Ground-state bootstrap of a loop of three Josephson junctions

Superconducting islands 1 and 2 and the ground, 0, are joined by the junctions 1–0, 1–2 (area 2, flux phase π/2) and 2–0. A junction of the default area, 1, has capacitance C and Josephson energy 2, in units of e²/2C. A further capacitance 2C joins each of 1–0 and 2–0. H = 4nᵀc⁻¹n + V, where c is the capacitance matrix in units of C, nⱼ = −i ∂/∂φⱼ counts Cooper pairs, with no cut-off, and
  V = −2 cos φ₁ − 2 cos φ₂ + 4 sin(φ₁ − φ₂).
Bound the ground energy E₀ on both sides.

Bounds, including derived ones, are rounded outwards (lower ones down, upper ones up). Gaps and growth factors come from the printed numbers.

Here c = [5, −2; −2, 5], so the charging energy is (20n₁² + 16n₁n₂ + 20n₂²)/21. The ground state is invariant under (φ₁, φ₂) → (−φ₂, −φ₁). For an angle θ, write i[H, θ] = 2κm with [θ, m] = i, and V′ = i[m, V]. The stationarity of m sin tθ is the recursion 2κt⟨m cos tθ m⟩ = ⟨V′ sin tθ⟩ − ½κt³⟨cos tθ⟩. For instance, at t = 1:
  θ = φ₁: κ = 20/21, m = n₁ + 0.4n₂, V′ = 2 sin φ₁ + 0.8 sin φ₂ + 2.4 cos(φ₁ − φ₂)
    ⟨m cos θ m⟩ = 0.525 − 0.25⟨cos φ₁⟩ + 0.63⟨sin φ₂⟩ − 0.525⟨cos 2φ₁⟩ − 0.21⟨cos(φ₁ + φ₂)⟩ + 0.21⟨cos(φ₁ − φ₂)⟩ + 0.63⟨sin(2φ₁ − φ₂)⟩
  θ = φ₁ − φ₂: κ = 8/7, m = 0.5n₁ − 0.5n₂, V′ = sin φ₁ − sin φ₂ + 4 cos(φ₁ − φ₂)
    ⟨m cos θ m⟩ = (7⟨cos φ₁⟩ + 7⟨cos φ₂⟩ − 8⟨cos(φ₁ − φ₂)⟩ − 7⟨cos(2φ₁ − φ₂)⟩ − 7⟨cos(φ₁ − 2φ₂)⟩ + 28⟨sin(2φ₁ − 2φ₂)⟩)/32

For a real periodic F, H is the local energy ε = (H exp F)/exp F plus a positive form in the operators ∂ⱼ − ∂ⱼF. Take
  F = 0.5 cos φ₁ + 0.5 cos φ₂ − 1.1 sin(φ₁ − φ₂)
  ∂₁F = −0.5 sin φ₁ − 1.1 cos(φ₁ − φ₂)
  ∂₂F = −0.5 sin φ₂ + 1.1 cos(φ₁ − φ₂)
  ε = (−976 − 1600 cos φ₁ + 330 sin φ₁ − 1600 cos φ₂ − 330 sin φ₂ + 125 cos 2φ₁ + 100 cos(φ₁ + φ₂) − 100 cos(φ₁ − φ₂) + 2880 sin(φ₁ − φ₂) + 125 cos 2φ₂ − 330 sin(2φ₁ − φ₂) − 330 sin(φ₁ − 2φ₂) − 726 cos(2φ₁ − 2φ₂))/1050
A sum of squares proves ε ≥ −5.15, so E₀ ≥ −5.15. With more harmonics,
  F = 0.72 cos φ₁ − 0.14 sin φ₁ + 0.78 cos φ₂ + 0.17 sin φ₂ − 1.32 sin(φ₁ − φ₂) + 0.02 sin(φ₁ − 2φ₂) + 0.07 cos(2φ₁ − 2φ₂)
  ε = (−164553 − 151464 cos φ₁ + 48280 sin φ₁ − 138336 cos φ₂ − 40024 sin φ₂ + 24940 cos 2φ₁ − 10080 sin 2φ₁ + 23416 cos(φ₁ + φ₂) + 528 sin(φ₁ + φ₂) − 20968 cos(φ₁ − φ₂) + 246192 sin(φ₁ − φ₂) + 29031 cos 2φ₂ + 13548 sin 2φ₂ − 17640 cos(2φ₁ − φ₂) − 58452 sin(2φ₁ − φ₂) − 19512 cos(φ₁ − 2φ₂) − 56152 sin(φ₁ − 2φ₂) − 70888 cos(2φ₁ − 2φ₂) + 288 sin(2φ₁ − 2φ₂) + 544 cos(φ₁ − 3φ₂) + 2496 sin(φ₁ − 3φ₂) + 6048 cos(3φ₁ − 2φ₂) − 1176 sin(3φ₁ − 2φ₂) + 11304 cos(2φ₁ − 3φ₂) − 1428 sin(2φ₁ − 3φ₂) − 22176 sin(3φ₁ − 3φ₂) − 68 cos(2φ₁ − 4φ₂) + 504 sin(3φ₁ − 4φ₂) + 1176 cos(4φ₁ − 4φ₂))/105000
Now ε ≥ −4.7, so E₀ ≥ −4.7.

At level L, an operator O combines products of up to L of V's exponentials, and of up to L − 1 with one nⱼ. Every state has ⟨O†O⟩ ≥ 0, and the ground state is stationary and has ⟨O†[H, O]⟩ ≥ 0 too. The least and greatest ⟨H⟩ that they allow bound E₀, by exactly checked semidefinite duals. The gap is from the lower bound to the best trial energy, relative to the zero-point energy, E₀ − min V ≈ 2.52.

L | operators | lower, from ⟨O†O⟩ alone | lower | upper | gap | seconds
1 | 9 | −4.72 | −4.69 | none | 0.069 | 0.05
2 | 33 | −4.5250 | −4.5187 | −4.13 | 7.7×10⁻⁴ | 0.3
3 | 75 | −4.51771 | −4.516789 | −4.501 | 1.4×10⁻⁵ | 5

Trial states give E₀ ≤ −4.04 (a product state) and E₀ ≤ −4.516754 (all |nⱼ| ≤ 15). With constraints left out at level 2:

restriction | lower | distance from the best trial energy grows by
no exponential multiplies an nⱼ | −4.549 | ×17
only multiples of one term's angle | −4.5197 | ×1.5
⟨O†[H, O]⟩ ≥ 0 only at level 1, stationarity kept | −4.5241 | ×3.8
no product of two exponentials | −4.531 | ×7.3
no new operator uses φ₁ − φ₂ | −4.5256 | ×4.5

The constraints bound other means too. The last two columns are uncertified.

mean of | certified at level 2, with ⟨H⟩ ≤ the trial energy | an optimum of ⟨O†O⟩ ≥ 0 at level 1 | product state
cos φ₁ | [0.6371, 0.6391] | 0.64 | 0.69
sin(φ₁ − φ₂) | [−0.7887, −0.7872] | −0.79 | −0.67
n₁² | [0.8090, 0.8148] | 0.68 | 0.73
n₁n₂ | [−0.4721, −0.4672] | −0.40 | 0 within 10⁻⁴
cos(φ₁ − φ₂) | [0.23474, 0.23568] | 0.24 | 0.24

O = −cos φ₁ − sin φ₁ + cos φ₂ − sin φ₂ has zero mean, ⟨O[H, O]⟩ ≤ 3.601 and ⟨O²⟩ ≥ 1.843, so E₁ − E₀ ≤ 1.954 (diagonalization gives 1.806). With a flux phase of 0 on junction 1–2 instead, level 2 and a trial state put E₀ in [−5.2897, −5.2877], lower by at least 0.770. With a flux phase of π on junction 1–2 instead, level 2 and a trial state put E₀ in [−2.8139, −2.8106], higher by at least 1.70. The harmonic approximation min V + ½Σω, with min V ≈ −7.041 and ω ≈ 2.07, 3.25, gives −4.381, which is provably too high.